A Delsarte–Yudin test of an eigenspace embedding of the triangular graph T(9) with all antipodes as a ground state of −ln r on S²⁶

N = 72 classical particles lie on the unit sphere in ℝ²⁷, and r is the chord between two. The energy E sums −ln r over all 2556 pairs, and E₀ is its minimum. The candidate is the vertices of the triangular graph T(9), which is distance-regular with intersection array {14, 6; 1, 4}, projected on the eigenspace −2 of its adjacency matrix and normalized, together with their negatives.

Bounds are rounded outwards (lower ones down, upper ones up). Unlike other decimals, differences from a bound (also as percentages) use its printed value.

A vertex has 14, 21 others at graph distances 1, 2. The eigenvalue equation for the inner products t_i at distance i reads 14t₁ = −2, 1 + 7t₁ + 6t₂ = −2t₁, so they are −1/7, 1/21. Their squares sum to 4/3 over all vertices, which confirms the dimension 36/(4/3) = 27. The negatives repeat each count with the opposite sign.

With t = x·y = 1 − r²/2, a pair has f(t) = −½ ln(2 − 2t). The zonal polynomials of S²⁶ are P₁ = t, P₂ = (27t² − 1)/26, P₃ = (29t³ − 3t)/26, P₄ = (899t⁴ − 174t² + 3)/728, … Decimals are calculated from unrounded values, and then rounded.
t | partners n | f | P₂ | P₃ | P₄
−1 | 1 | −0.69314718 | 1 | −1 | 1
−1/7 | 14 | −0.41333929 | −11/637 | 59/4459 | −53/218491
−1/21 | 21 | −0.3698336 | −23/637 | 647/120393 | 0.0035853
1/21 | 21 | −0.32217851 | −23/637 | −647/120393 | 0.0035853
1/7 | 14 | −0.26949825 | −11/637 | −59/4459 | −53/218491
So E/N = ½ Σ n f = −12.39256. The candidate's structure factors S_k = 1 + Σ n P_k are S₁ = 0, S₂ = 0, S₃ = 0, S₄ = 2.1438, so it's a 3-design. Any configuration's S_k are sums of squares, and for h = Σ c_k P_k,
2E/N = 72c₀ − h(1) + Σ n (f − h) + Σ_(k≥1) c_k S_k.
A bound needs h ≤ f and c₁, c₂, … ≥ 0.

In an ideal 3-design, the 71 partners would have Σt = −1, Σt² = 5/3, Σt³ = −1. Gauss quadrature puts them at the roots of 66t² + 39t − 1, that is at −0.6155, 0.0246, with weights 4.29, 66.71. Let h touch f nearby. The divided differences of f at −3/5, −3/5, 0, 0 are
order 0: −0.5815754, −0.5815754, −0.34657359, −0.34657359
order 1: 0.3125, 0.39166969, 0.5
order 2: 0.13194949, 0.18055051
order 3: 0.081001716
Newton's products expand as
t + 3/5 = 3/5 + P₁
(t + 3/5)² = 268/675 + (6/5) P₁ + (26/27) P₂
(t + 3/5)²t = 2/45 + (336/725) P₁ + (52/45) P₂ + (26/29) P₃
So h = −0.3380865 + 0.50837949 P₁ + 0.22066445 P₂ + 0.072622229 P₃. The slack f − h = (t + 3/5)²t² f⁽⁴⁾(ξ)/24 is nonnegative, like every derivative of f. Hence E₀/N ≥ (72c₀ − h(1))/2 ≈ (72 × (−0.3380865) − 0.46357967)/2, and
−12.40291 ≤ E₀/N ≤ −12.39256.

These bounds differ by 0.01035, which is 2.4% of the 0.437 saved over random positions. Of the slack, 25.5% comes from t = −1, 15.1% from t = −1/7, 3.9% from t = −1/21, 5.8% from t = 1/21 and 49.7% from t = 1/7. The candidate is not a ground state: numerical descent reaches a verified E/N ≤ −12.39333, which is below the candidate's E/N by 0.00077, or 7.4% of the gap. So −12.40291 ≤ E₀/N ≤ −12.39333.

Lower degrees give −12.56 (degree 1, contacts at −0.014) and −12.426 (degree 2, contacts at −1, 0.01).